A quantum dot of 20 unit cubes in three layers

Layer 1:
· · A ·
B · · ·
C D E ·

Layer 2:
· F G H
I J K L
M N O P

Layer 3:
Q R · ·
· S · T
· · · ·

Layers are stacked along z, with x to the right and y up the page. Bound the lowest eigenvalue λ of the continuum −∇² in the union of A to T, with ψ = 0 on its surface. Where is the coarse lower bound's slack?

Bounds are rounded outwards (lower ones down, upper ones up). Gaps come from the printed bounds.

Enlarging the dot lowers λ, so the enclosing 4×3×3 box gives λ ≥ π²(1/16 + 1/9 + 1/9) ≥ 2.810. The ball of the same volume 20, with a radius just under 1.6839, lies lower too (Faber–Krahn), so λ ≥ π²/1.6839² ≥ 3.480. Along a wall-to-wall chord of length ℓ, the kinetic energy is at least π²/ℓ² per unit probability. Summed over the axis-parallel chords through a point, 1/ℓ² is 1/16 + 1/9 + 1/4 = 61/144 in J, L, N and O; 1/9 + 1/9 + 1/4 = 17/36 in F and G; 1/16 + 1/4 + 1/4 = 9/16 in I and M; 1/9 + 1/4 + 1/4 = 11/18 in C; 1/4 + 1/4 + 1/4 = 3/4 in R; 1/16 + 1/9 + 1 = 169/144 in K and P; and no less in A, B, D, E, H, Q, S and T. So λ ≥ 61π²/144 ≥ 4.180.

A plane section, which costs at least its own lowest level (certified separately), can replace two of the chords. Each cube then pays for its section and for the chord normal to it.

normal | sections and their lower bounds | a cheapest cube | λ ≥
x | DFJNRS 4.66; BCIM 4.93; HLPT 8.10; AEGKO 8.98; Q 19.73 | J: 4.66 + π²/16 | 5.27
y | CDEMNOP 3.49; AFGHQR 7.53; BIJKLST 7.63 | N: 3.49 + π²/9 | 4.58
z | FGHIJKLMNOP 1.94; BCDE 9.35; QRS 9.58; A, T 19.73 | F: 1.94 + π²/4 | 4.40

The inscribed 3×3×1 box FGHJKLNOP gives λ ≤ 11π²/9 ≤ 12.07. A better trial state mixes the normalized ground states of four boxes, each extended by zero: u₁ on IJKLMNOP (4×2×1, level 12.96), u₂ on CDEMNO (3×1×2, level 13.44), u₃ on BCIM (1×2×2, level 14.81) and u₄ on FJRS (1×2×2, level 14.81). Where they overlap, (∫uᵢuⱼ, ∫∇uᵢ·∇uⱼ) is (0.321, 1.79) for u₁u₂; (0.144, 0.800) for u₁u₃; (0.110, 0.0684) for u₁u₄; (0.214, 1.30) for u₂u₃. These are rounded to the safe side, and ψ = 10u₁ + 8u₂ + 4u₃ + 3u₄ has ∫ψ² ≥ 272.176 and ∫|∇ψ|² ≤ 2964.114, so λ ≤ 10.90.

Hersch's method gives each shared face its own number p, and adds p∫ψ² over that face to the energy on one side and −p∫ψ² on the other, which changes nothing in total. Each cube then separates into intervals with these Robin coefficients at their ends (∞ at walls), and λ is at least the lowest cube's level. The table gives each interval's two coefficients and its ground state, with rounded constants and coordinates measured within the cube, and adds up the exact levels, each rounded down.

cube | x ends: ground state | y | z | level ≥
A | (∞, ∞): sin(πx) | (∞, ∞): sin(πy) | (∞, −3.4): sinh(3.39z) | 9.86 + 9.86 − 11.51 = 8.21
B | (∞, ∞): sin(πx) | (−0.9, ∞): sin(0.542(1−y)) | (∞, −1.6): sinh(1.43z) | 9.86 + 0.29 − 2.04 = 8.11
C | (∞, 0.4): sin(1.79x) | (∞, 0.9): sin(1.99y) | (∞, −0.7): sin(0.921z) | 3.20 + 3.97 + 0.84 = 8.01
D | (−0.4, 0.5): sinh(0.311(1−x) + 0.73) | (∞, ∞): sin(πy) | (∞, −1.5): sinh(1.29z) | −0.10 + 9.86 − 1.66 = 8.10
E | (−0.5, ∞): sin(1.17(1−x)) | (∞, ∞): sin(πy) | (∞, −1.9): sinh(1.80z) | 1.35 + 9.86 − 3.24 = 7.97
F | (∞, 0.9): sin(1.99x) | (−0.9, ∞): sin(0.542(1−y)) | (∞, 0.7): sin(1.92z) | 3.97 + 0.29 + 3.68 = 7.94
G | (−0.9, 1.6): sinh(0.777(1−x) + 0.53) | (0, ∞): cos(πy/2) | (3.4, ∞): sin(2.51(1−z)) | −0.61 + 2.46 + 6.28 = 8.13
H | (−1.6, ∞): sinh(1.43(1−x)) | (−0.9, ∞): sin(0.542(1−y)) | (∞, ∞): sin(πz) | −2.04 + 0.29 + 9.86 = 8.11
I | (∞, −0.8): sin(0.759x) | (0.1, ∞): sin(1.63(1−y)) | (1.6, ∞): sin(2.20(1−z)) | 0.57 + 2.66 + 4.83 = 8.06
J | (0.8, 1.2): cos(1.30x − 0.55) | (0, 0.9): cos(0.827y) | (∞, 2.4): sin(2.36z) | 1.68 + 0.68 + 5.58 = 7.94
K | (−1.2, 0.8): cosh(1.24(1−x) + 0.76) | (−0.3, 0): cosh(0.577(1−y)) | (∞, ∞): sin(πz) | −1.55 − 0.34 + 9.86 = 7.97
L | (−0.8, ∞): sin(0.759(1−x)) | (0.5, 0.9): cos(1.11y − 0.42) | (∞, 3.4): sin(2.51z) | 0.57 + 1.22 + 6.28 = 8.07
M | (∞, −0.2): sin(1.43x) | (∞, −0.1): sin(1.50y) | (0.7, ∞): sin(1.92(1−z)) | 2.05 + 2.26 + 3.68 = 7.99
N | (0.2, 0.7): cos(0.889x − 0.22) | (∞, 0): sin(πy/2) | (1.5, ∞): sin(2.17(1−z)) | 0.78 + 2.46 + 4.72 = 7.96
O | (−0.7, 1.9): sinh(0.305(1−x) + 0.16) | (∞, 0.3): sin(1.74y) | (1.9, ∞): sin(2.27(1−z)) | −0.10 + 3.03 + 5.14 = 8.07
P | (−1.9, ∞): sinh(1.80(1−x)) | (∞, −0.5): sin(1.17y) | (∞, ∞): sin(πz) | −3.24 + 1.35 + 9.86 = 7.97
Q | (∞, −3.4): sinh(3.39x) | (∞, ∞): sin(πy) | (∞, ∞): sin(πz) | −11.51 + 9.86 + 9.86 = 8.21
R | (3.4, ∞): sin(2.51(1−x)) | (−0.7, ∞): sin(0.921(1−y)) | (−0.7, ∞): sin(0.921(1−z)) | 6.28 + 0.84 + 0.84 = 7.96
S | (∞, ∞): sin(πx) | (∞, 0.7): sin(1.92y) | (−2.4, ∞): sinh(2.36(1−z)) | 9.86 + 3.68 − 5.56 = 7.98
T | (∞, ∞): sin(πx) | (∞, ∞): sin(πy) | (−3.4, ∞): sinh(3.39(1−z)) | 9.86 + 9.86 − 11.51 = 8.21

Hence λ ≥ 7.94, set by F and J, which beats the planes' 5.27. Subdividing tightens this. Each row below uses the optimal p on its grid for the lower bound, and Rayleigh–Ritz with piecewise triquadratic functions for the upper one. Graded parts grow as 1:3:5 from both ends.

parts per side | numbers p | functions | lower | upper | gap/upper | time
1 | 28 | 57 | 8.01 | 9.68 | 17% | 10 ms
2 equal | 352 | 819 | 8.52 | 9.47 | 10% | 60 ms
4 equal | 3328 | 8295 | 8.93 | 9.37 | 4.7% | 0.7 s
4 graded | 3328 | 8295 | 9.03 | 9.35 | 3.4% | 0.8 s
6 graded | 11808 | 30107 | 9.17 | 9.33 | 1.7% | 8.0 s

With undivided cubes, the best p makes all 20 levels equal, and their Lagrange multipliers act as probabilities. On the best trial state the 20 inequalities have a total slack of 9.33 − 8.01 ≈ 1.3. The shares, uncertified, are:

cube | multiplier | trial probability | slack
J | 26.9% | 23.3% | 32.4%
N | 16.2% | 19.4% | 20.0%
M | 7.7% | 10.2% | 3.7%
K | 6.8% | 8.0% | 2.0%
I | 8.0% | 7.6% | 10.8%
O | 5.0% | 7.1% | 6.2%
D | 4.8% | 4.8% | 3.0%
C | 4.4% | 4.7% | 4.4%
F | 5.1% | 4.1% | 4.6%
G | 2.9% | 2.4% | 3.4%
S | 4.4% | 2.3% | 2.9%
B | 2.2% | 1.7% | 1.9%
E | 1.2% | 1.3% | 0.9%
R | 2.7% | 1.2% | 1.9%
L | 0.7% | 1.1% | 1.1%
the other five together | 1.0% | 0.8% | 0.8%